A ±J spin glass on the maple-leaf lattice, repeating every 24 sites

The infinite maple-leaf lattice consists of the integer points (x, y) with x + 3y not divisible by 7, with metric R² = x² + xy + y². Spins σ = ±1 have H = −Σ J σσ′, with bonds on the pairs at R² = 1. The couplings have periods (6,−2) and (2,4). A cell's sites are a (4,−1), b (5,−1), c (1,0), d (2,0), e (3,0), f (4,0), g (5,0), h (0,1), i (1,1), j (2,1), k (3,1), l (5,1), m (6,1), n (0,2), o (2,2), p (3,2), q (4,2), r (5,2), s (6,2), t (1,3), u (2,3), v (3,3), w (4,3), x (1,4). Two letters name a bond, which may cross into the next cell. Unless listed, J = 1.

Sample 1: J = −1 on ae, as, ax, bx, ch, ci, cv, cw, ef, ej, ek, gl, hi, jo, mt, ot, ou, pq, qr, qv, qw, rw, sx.
Sample 2: J = −1 on ab, ae, af, cd, ci, cv, di, dj, dw, hi, lm, ln, lq, lr, mn, op, qr, qw, rs, rw, tu.
Sample 3: J = −1 on dw, ef, gl, ln, mn, qr, qw.
Sample 4: J = −1 on ci, dw, fk, gl, in, pu, qv, rs, uv, ux, vw.

Bound each sample's ground-state energy per cell, E₀, over all configurations of the infinite lattice.

Per cell, E = −S + 2W, where S is the sum of the strengths |J|, and W is that sum over the broken (positive) terms. A loop with a negative product of J is frustrated: it must break a bond. If such loops are weighted so that those through each term add to at most its strength, their total weight is at most W. Those tried here repeat no letter, and loops must close in the infinite lattice.

Sample 1 has S = 60. Its shortest candidates have 3 terms (asx, cdi, cdw, chi, dej, gln, hin, jko, lqr, mst, opu, qrw, stx), and the best weights give W ≥ 9. Breaking cd, de, gl, hi, jk, ms, op, qr, sx in every cell would pay for these, but gives ejok no break. Allowing up to 4, 5, 6 terms (30, 54, 89 candidates) gives 9, 9, 10.
The certificate puts weight 1 on asx, cdw, dej, gln, hin, jko, lqr, mst, opu, bhcvux. So E₀ ≥ −60 + 2·10 = −40.
Setting σ = +1 only on c, e, h, l, m, o, q, r, s, and reversing all spins with each step of (6,−2), breaks cd, ch, de, gn, hn, ko, mt, op, qr, sx, so W = 10 and E₀ = −40. The shortest loops proved 90% of W.

Sample 2 has S = 60. Its shortest candidates have 3 terms (abx, cdi, cvw, dej, gln, hin, kop, lmn, lqr, mrs, opu, otu, qrw, qvw, tux), and the best weights give W ≥ 10. Breaking ab, cd, de, hi, ln, mr, op, qr, tu, vw in every cell would pay for these, but gives afbx no break. Allowing up to 4, 5, 6 terms (34, 58, 95 candidates) gives 10, 10, 11.
The certificate puts weight 1 on abx, cdi, cvw, dej, hin, lmn, mrs, opu, qrw, tux, fglqpk. So E₀ ≥ −60 + 2·11 = −38.
Setting σ = +1 only on a, d, l, w, and reversing all spins with each step of (2,4), breaks bx, ci, de, gl, hi, mn, op, qr, rs, tu, vw, so W = 11 and E₀ = −38. The shortest loops proved 91% of W. A ground state can break terms with spare strength only at zero density, and here these are ae, af, as, bf, bg, bh, ch, dw, ef, ek, gh, gn, ij, jk, jo, ko, lr, mt, ot, pv, qv, st, sx, uv.

Sample 3 has S = 60. Its shortest candidates have 3 terms (aef, cdw, efk, lqr, qvw), and the best weights give W ≥ 4. Breaking cd, ef, lq, qv in every cell would pay for these, but gives cidw no break. Allowing up to 4, 5, 6, 7, 8, 9, 10 terms (14, 28, 51, 93, 211, 620, 2035 candidates) gives 4, 4, 11/2, 57/10, 6, 13/2, 7.
The certificate puts weight 1/2 on aef, cdw, efk, lqr, qvw, pqwv, cvqrw, aedwrs, fglqpk, dekoutmni, hijotsrln, cdjotsmlnh, dinmsxuokj, ghijkputml. So E₀ ≥ −60 + 2·7 = −46.
Setting σ = +1 on the whole cell breaks dw, ef, gl, ln, mn, qr, qw, so W = 7 and E₀ = −46. The shortest loops proved 57% of W. Strength is spare on ab, af, as, ax, bf, bg, bh, bx, ch, ci, cv, ej, fg, gh, gn, mr, op, pu, pv, sx, tx, uv, ux.

Sample 4 has S = 60. Its shortest candidates have 3 terms (cdi, cdw, chi, cvw, efk, gln, hin, mrs, opu, pqv, tux), and the best weights give W ≥ 9. Breaking cw, di, ef, gl, hi, mr, op, pq, tu in every cell would pay for these, but gives aekf no break. Allowing up to 4, 5, 6, 7 terms (27, 53, 92, 157 candidates) gives 9, 9, 9, 10.
The certificate puts weight 1 on cdi, cvw, efk, gln, hin, opu, pqv, tux, lmtsr, aedwrms. So E₀ ≥ −60 + 2·10 = −40.
Setting σ = +1 only on v breaks ci, cv, dw, fk, gl, in, pu, pv, rs, ux, so W = 10 and E₀ = −40. The shortest loops proved 90% of W. Strength is spare on ab, af, ax, bf, bg, bh, bx, ch, dj, ej, fg, gh, ij, jk, jo, ko, kp, lq, mn, ot, qr, qw, sx, uv.

All this took 4 s.